Ising model on the honeycomb lattice: how to share the energy among clusters

The infinite honeycomb lattice consists of the integer points (x, y) with x − y not divisible by 3, with metric R² = x² + xy + y². Each site has a spin σ = ±1, and H = Σ J σᵢσⱼ, counting each pair once, with couplings labelled by symmetry class.

class | R² | example | pairs per site
1 | 1 | (1,0) to (0,1) | 3/2
2 | 3 | (2,0) to (0,1) | 3
3 | 4 | (−1,0) to (1,0) | 3/2
4 | 7 | (−2,0) to (0,1) | 3

Bound the ground-state energy per site, E₀, for (J₁, J₂, J₃, J₄) = (−5, 2, 1, 1), (6, 1, 6, −2) and (3, 3, 1, 1).

With spatial averages C = ⟨σᵢσⱼ⟩, the energy per site is E = (3/2)J₁C₁ + 3J₂C₂ + (3/2)J₃C₃ + 3J₄C₄. If a cluster's energy ε averages to E over its symmetry images, then E₀ ≥ min ε. Equal shares divide each coefficient by the number of such terms in the cluster. Optimized shares, from a linear program, move weight between terms that are congruent under the lattice's symmetries. Consistent marginals also allow differences of congruent products that are not in H, which average to zero too. Every bound is checked exactly on all states. The clusters need not be nested, and a site's letter also stands for its value.

sites | cluster | terms in C₁, C₂, C₃, C₄ | states up to symmetry
6 | a (1,−1), b (1,0), c (2,0), d (−1,1), e (0,1), f (0,2) | 5, 6, 2, 2 | 24
8 | a (1,0), b (2,0), c (−1,1), d (0,1), e (2,1), f (3,1), g (0,2), k (1,2) | 8, 10, 3, 4 | 88
10 | a (2,−2), b (0,−1), c (1,−1), d (3,−1), e (1,0), f (2,0), g (−1,1), k (0,1), l (2,1), m (0,2) | 9, 15, 6, 6 | 208
12 | a (0,−2), b (2,−2), c (0,−1), d (1,−1), e (−2,0), f (−1,0), g (1,0), k (2,0), l (−1,1), m (0,1), o (−2,2), p (0,2) | 12, 18, 9, 12 | 430

The 6-site cluster can be checked by hand. The table below lists its states up to symmetry and a flip of all spins, with their sums of the terms in C₁, C₂, C₃, C₄, and their energies.
For (−5, 2, 1, 1), equal shares for (C₁, C₂, C₃, C₄) are (−3/2, 1, 3/4, 3/2), which gives ε₁ ≥ −11. Adding (ac + df) − (1/2)(ae + bd + bf + ce), which averages to 0, gives ε₁′ ≥ −7.
For (6, 1, 6, −2), equal shares are (9/5, 1/2, 9/2, −3), which gives ε₂ ≥ −89/5. Adding −(12/5)(ac + df) + (6/5)(ae + bd + bf + ce), which averages to 0, gives ε₂′ ≥ −13.
For (3, 3, 1, 1), equal shares are (9/10, 3/2, 3/4, 3/2), which gives ε₃ ≥ −27/5. Adding (1/10)(ab + bc + de + ef) − (2/5)be − (1/6)(ac + df) + (1/12)(ae + bd + bf + ce), which averages to 0, gives ε₃′ ≥ −14/3.

abcdef | sums of its terms | 4ε₁ | 2ε₁′ | 10ε₂ | 5ε₂′ | 20ε₃ | 3ε₃′
++++++ | 5, 6, 2, 2 | 12 | 6 | 150 | 75 | 360 | 54
+++++− | 3, 2, 0, 0 | −10 | −7 | 64 | 44 | 114 | 17
++++−+ | −1, 2, 2, 2 | 32 | 20 | 22 | −13 | 132 | 20
++++−− | 1, −2, 0, 0 | −14 | −5 | 8 | −8 | −42 | −5
+++−+− | 1, 2, −2, −2 | −16 | −4 | −2 | −25 | −12 | −4
+++−−− | 3, −2, −2, −2 | −44 | −14 | 14 | −41 | −96 | −14
++−++− | 1, −2, 2, −2 | −20 | −14 | 158 | 103 | −72 | −11
++−+−+ | −3, 2, 0, 0 | 26 | 11 | −44 | −10 | 6 | 2
++−+−− | −1, −2, 2, −2 | −8 | −8 | 122 | 85 | −108 | −14
++−−++ | 1, −2, −2, 2 | −8 | −8 | −142 | −47 | −12 | −2
++−−+− | −1, −2, 0, 0 | −2 | 1 | −28 | −26 | −78 | −14
++−−−+ | −1, −2, −2, 2 | 4 | −2 | −178 | −65 | −48 | −5
+−++−+ | −3, −2, 2, 2 | 28 | 22 | −34 | −65 | −24 | −8
+−+−+− | −5, 6, −2, −2 | 36 | 18 | −90 | −45 | 0 | 0

For (−5, 2, 1, 1), take σ = −1 only where y ≡ 0, 1 mod 4 (8-site cell). Its moments (C₁, C₂, C₃, C₄) are (1/3, −1/3, −1/3, −1/3), so E₀ ≤ −6. The table gives a lowest state of each cluster under equal shares, and its lower bounds. Gaps, in brackets, are relative to the ordering energy (a uniformly random configuration’s energy minus this one’s), 6. Consistent marginals gain nothing over optimized shares on these clusters. An entry “same” repeats the bound to its left.

sites | lowest state | equal | optimized
6 | +++−−− | −11 (83%) | −7 (17%)
8 | +−++−−+− | −141/20 (18%) | −6
10 | +++−++−−+− | −191/30 (6.1%) | −6
12 | ++++−−−−−−++ | −6 | same

So E₀ = −6. On 6 sites equal shares pick +++−−−, which, averaged over the cluster's symmetries, gives ⟨ae⟩ = −1 but ⟨ac⟩ = 1, although these are congruent.

For (6, 1, 6, −2), take σ = −1 only where x − y ≡ 2 mod 3 (2-site cell). Its moments are (−1, 1, −1, −1), so E₀ ≤ −9. Gaps, in brackets, are relative to the ordering energy, 9. Consistent marginals gain nothing over optimized shares on these clusters.

sites | lowest state | equal | optimized
6 | ++−−−+ | −89/5 (98%) | −13 (44%)
8 | +−−−+++− | −189/10 (110%) | −9
10 | ++−+−+++−− | −61/5 (36%) | −9
12 | +−+−−−+++−+− | −16 (78%) | −9

So E₀ = −9.

For (3, 3, 1, 1), take σ = −1 only where x + y ≡ 0 mod 2 (4-site cell). Its moments are (−1/3, −1/3, 1, −1/3), so E₀ ≤ −4. Gaps, in brackets, are relative to the ordering energy, 4. Consistent marginals gain nothing over optimized shares on these clusters.

sites | lowest state | equal | optimized
6 | ++−+−− | −27/5 (35%) | −14/3 (17%)
8 | ++−−−−++ | −69/10 (73%) | −4
10 | +−+−+−+−+− | −47/10 (18%) | −4
12 | +++−+−−+−−++ | −55/12 (15%) | −4

So E₀ = −4. On 6 sites equal shares pick ++−+−−, which gives ⟨be⟩ = −1 but ⟨ab⟩ = 0.

The linear programs for the two largest clusters took 0.09 s on 10 sites and 0.2 s on 12 sites.